The spinless Salpeter equation for a particle of mass 1 in the Gaussian well

In the continuum in three dimensions (ħ = c = 1), H = √(p² + 1) + V(r), with V = −0.8e^(−0.1r²). Bound the lowest level E for ℓ = 0 and 1. Gaps are relative to the binding energy below 1.

Bounds are rounded outwards (lower ones down, upper ones up). Gaps and other percentages come from the printed numbers.

Two local substitutes for the root give lower bounds. One is Herbst's inequality, which in the sector ℓ is |p| ≥ C/r with C = 2Γ(ℓ/2 + 1)²/Γ(ℓ/2 + ½)². It's applied after √(p² + 1) ≥ s|p| + √(1 − s²) for any s in [0, 1]. The other uses that the square root is operator monotone: for any φ(r), 1 + p² ≥ M = 1 + φ′ + (2ℓ + 2)φ/r − φ², so H ≥ V + √M if M ≥ 0. From above, the root lies below each tangent (1 + p² + μ²)/(2μ), which gives a Schrödinger operator, and Ritz's method can take it exactly in momentum space. All bounds are proved in interval arithmetic. Brackets show the gap to the best bound on the other side.

For ℓ = 0, where the binding energy is about 0.329 (uncertified):
- With C = 2/π and s = 0.45, V + 0.45C/r ≥ −0.4553, with its minimum at r ≈ 1.3, and the mass adds about 0.8930, so E ≥ 0.437 (71%).
- φ = 0.49r e^(−0.2r) gives M = 1 + 1.47e^(−0.2r) − 0.098r e^(−0.2r) − 0.2401r²e^(−0.4r) and E ≥ 0.655 (4.7%), tightest at r ≈ 1.8.
- φ = 0.77r e^(−0.2r) − 0.747r/(2 + r) gives M = 1 + 2.31e^(−0.2r) − 0.154r e^(−0.2r) − 2.241/(2 + r) − 0.5929r²e^(−0.4r) + 1.15038r²e^(−0.2r)/(2 + r) + 0.747r/(2 + r)² − 0.558009r²/(2 + r)² and E ≥ 0.6641 (2.0%), tightest at r ≈ 2.0.
- The best φ solves a Klein–Gordon problem: a validated node count shows 1 + p² ≥ max(0.6686 − V, 0)², so E ≥ 0.6686 (0.60%).
- The nonrelativistic tangent μ = 1 adds 1 to the level of p²/2 + V, at most −0.29959, so E ≤ 0.7005 (9.7%).
- The tangent μ = 1.21 adds about 1.01822 to the level of p²/2.42 + V, at most −0.33634, so E ≤ 0.6819 (4.0%).
- The radial function e^(−0.71r) has ⟨V⟩ ≈ −0.51598 and ⟨p²⟩ = 0.5041, so Jensen's inequality would put its kinetic term below 1.22642. Its momentum density, ∝ p²/(p² + 0.5041)⁴, gives about 1.20184, so E ≤ 0.6859 (5.3%).
- Polynomials of 4, 6 and 8 terms times e^(−1.5r) give E ≤ 0.670741, 0.670573 and 0.670573 (1.4 s).
So 0.6686 ≤ E ≤ 0.670573, a gap of 0.60%. The last Ritz step gained under 0.1% of that.

For ℓ = 1, where the binding energy is about 0.0909 (uncertified):
- With C = π/2 and s = 0.6, V + 0.6C/r ≥ −0.06593, with its minimum at r ≈ 2.1, and the mass adds about 0.80000, so E ≥ 0.734 (193%).
- φ = 0.45r e^(−0.2r) gives M = 1 + 2.25e^(−0.2r) − 0.09r e^(−0.2r) − 0.2025r²e^(−0.4r) and E ≥ 0.8820 (30%), tightest at r ≈ 1.6 and 7.8.
- φ = 0.64r e^(−0.2r) − 0.115r e^(−0.1r) gives M = 1 − 0.575e^(−0.1r) + 0.0115r e^(−0.1r) + 3.2e^(−0.2r) − 0.128r e^(−0.2r) − 0.013225r²e^(−0.2r) + 0.1472r²e^(−0.3r) − 0.4096r²e^(−0.4r) and E ≥ 0.8997 (11%), tightest at r ≈ 2.4 and 6.2.
- The best φ gives E ≥ 0.9078 (1.6%).
- The nonrelativistic tangent μ = 1 adds 1 to the level of p²/2 + V, at most −0.05220, so E ≤ 0.9478 (44%).
- The tangent μ = 1.26 adds about 1.02683 to the level of p²/2.52 + V, at most −0.10448, so E ≤ 0.9224 (16%).
- The radial function r e^(−0.79r) has ⟨V⟩ ≈ −0.34130 and ⟨p²⟩ = 0.6241, so Jensen's inequality would put its kinetic term below 1.27441. Its momentum density, ∝ p⁴/(p² + 0.6241)⁶, gives about 1.25505, so E ≤ 0.9138 (6.6%).
- Polynomials of 4, 6 and 8 terms times r e^(−1.2r) give E ≤ 0.909823, 0.909265 and 0.909250 (1.5 s).
So 0.9078 ≤ E ≤ 0.909250, a gap of 1.6%. The last Ritz step gained 1.0% of that.

The step from ℓ = 0 to ℓ = 1 is therefore between 0.2372 and 0.2407.